The vertical doublet–quartet gap of BeSi⁺, by partitioning

BeSi⁺ has a bond of 2.29 Å, with z pointing from Be to Si. Ĥ is the Coulomb Hamiltonian of 5 electrons (12 more are frozen) in 8 orbitals: 5σ² 6σ² 2π¹ of Hartree–Fock (ROHF) in cc-pVTZ, and the 5 virtual combinations closest to the ANO-RCC-MB space. Its rounded integrals define a finite-basis problem, not the continuum one. Energies are in mEh, with totals counted from E(ROHF) = −303.195 Eh. The spin-averaged Fock levels are 5σ −803 (74% on Si), 6σ −548 (59% on Si), 2π −330/−209, 7σ −219 (78% on Be), 3π −104/−91 and 8σ 90 (54% on Be). Percentages are uncertified weights of orbitals on atoms and, below, of vectors in excitations i → a of the ROHF determinant (only the largest are listed). The active orbitals are then relaxed to minimize the mean energy of the two states below (CASSCF), and keep their names.

Bound G = E(quartet) − E(doublet) between the lowest states of each spin in these orbitals (labels in C₂v), from growing sets of perturbatively selected configurations. Bounds are rounded outwards. Widths are taken from the printed bounds; other table entries, intermediate steps and diagnostics use unrounded values.

As an exception, the bounds on G come from the printed bounds on the two energies. The Ritz bound U is rounded up.

Each set starts from the heaviest configuration in its spin's lowest state, as found by an untimed diagonalization. The kept configurations give a Ritz bound U, with residual r. Replacing Ĥ's block among the others by anything smaller gives a lower bound, as a small Schur complement. Two choices are a flat floor q, and a scaled diagonal U + κ(D − U), with D each configuration's mean energy. The best q and κ are found from that whole block, and proved by Cholesky factorizations. For small r, the scaled bound is usually about U − e₂/κ, where e₂ = Σr²/(D − U) is the second-order correction.

The doublet (252 ²B₁ states) starts from ROHF's occupations. Its largest second-order terms are 15.6 (5σ 6σ → 2π 3π), 12.3 (6σ² → 7σ²) and 9.65 (6σ² → 3π²). With a residual norm of 223.52 and q = 59, the flat bound is 30.59 − √(28.41² + 223.52²) ≈ −194.8.
kept | ms | U | ‖r‖ | q | flat bound | e₂ | κ | scaled bound | state that limits κ
1 | 24 | 2.2 | 224 | 59 | −194.8 | 80.6 | 0.22 | −160.4 | 72% 6σ → 7σ
8 | 22 | −24.4 | 190 | 60 | −189.5 | 49.2 | 0.29 | −142.1 | 70% 6σ → 7σ
12 | 25 | −33.8 | 172 | 62 | −179.8 | 38.2 | 0.32 | −129.5 | 71% 6σ → 7σ
28 | 31 | −57.8 | 115 | 141 | −114.5 | 13.1 | 0.50 | −83.6 | 35% 2π → 3π
59 | 31 | −68.8 | 61.6 | 277 | −81.8 | 2.97 | 0.59 | −74.4 | 36% 6σ² → 2π 3π
114 | 50 | −71.2 | 29.6 | 284 | −74.1 | 0.681 | 0.62 | −72.5 | 41% 6σ² → 2π 3π
With 59 kept, the scaled bound is 2.4 under the uncertified −71.965, and the flat one 9.8. Plain U − e₂ is no bound: with 28 kept it gives −70.9, above that −71.965.

The quartet (144 ⁴A₂ states) starts from 6σ → 2π. Its largest second-order terms are 20.7 (5σ → 3π), 8.01 (5σ 6σ² → 2π² 3π) and 7.73 (5σ 6σ → 2π 8σ). With a residual norm of 197.95 and q = 93, the flat bound is 63.38 − √(29.62² + 197.95²) ≈ −136.8.
kept | ms | U | ‖r‖ | q | flat bound | e₂ | κ | scaled bound | state that limits κ
1 | 14 | 33.8 | 198 | 93 | −136.8 | 72.9 | 0.24 | −107.4 | 59% 5σ → 2π
3 | 15 | 15.9 | 167 | 99 | −115.0 | 43.3 | 0.31 | −78.0 | 60% 5σ → 2π
8 | 16 | 5.2 | 144 | 99 | −99.9 | 30.4 | 0.34 | −63.0 | 60% 5σ → 2π
19 | 16 | −10.5 | 113 | 108 | −88.2 | 14.6 | 0.41 | −45.2 | 54% 5σ → 2π
38 | 20 | −20.4 | 64.2 | 146 | −66.0 | 4.71 | 0.53 | −33.4 | 48% 5σ → 2π
65 | 12 | −23.7 | 40.6 | 574 | −26.8 | 1.43 | 0.72 | −26.0 | 18% 6σ² 2π → 7σ 3π²
With 38 kept, the scaled bound is 8.1 under the uncertified −25.286, and the flat one 41. Plain U − e₂ is no bound: with 19 kept it gives −25.1, above that −25.286. Ignoring the signs outside the kept 38, as Gershgorin's discs do, would cut κ from 0.53 to 0.09.

Factorizations show that no other symmetry of either spin in this space falls below its bound. Row by row, with the better lower bound, G lies in [−109.6, 194.2], [−53.6, 158.0], [−29.2, 134.7], [12.6, 73.1], [35.4, 54.0] and [45.2, 48.8]. The last is [1.229, 1.328] eV, with a width of 7.7% of the uncertified |G| = 46.68 mEh. In this space the doublet is lower, as row 4 is the first to show.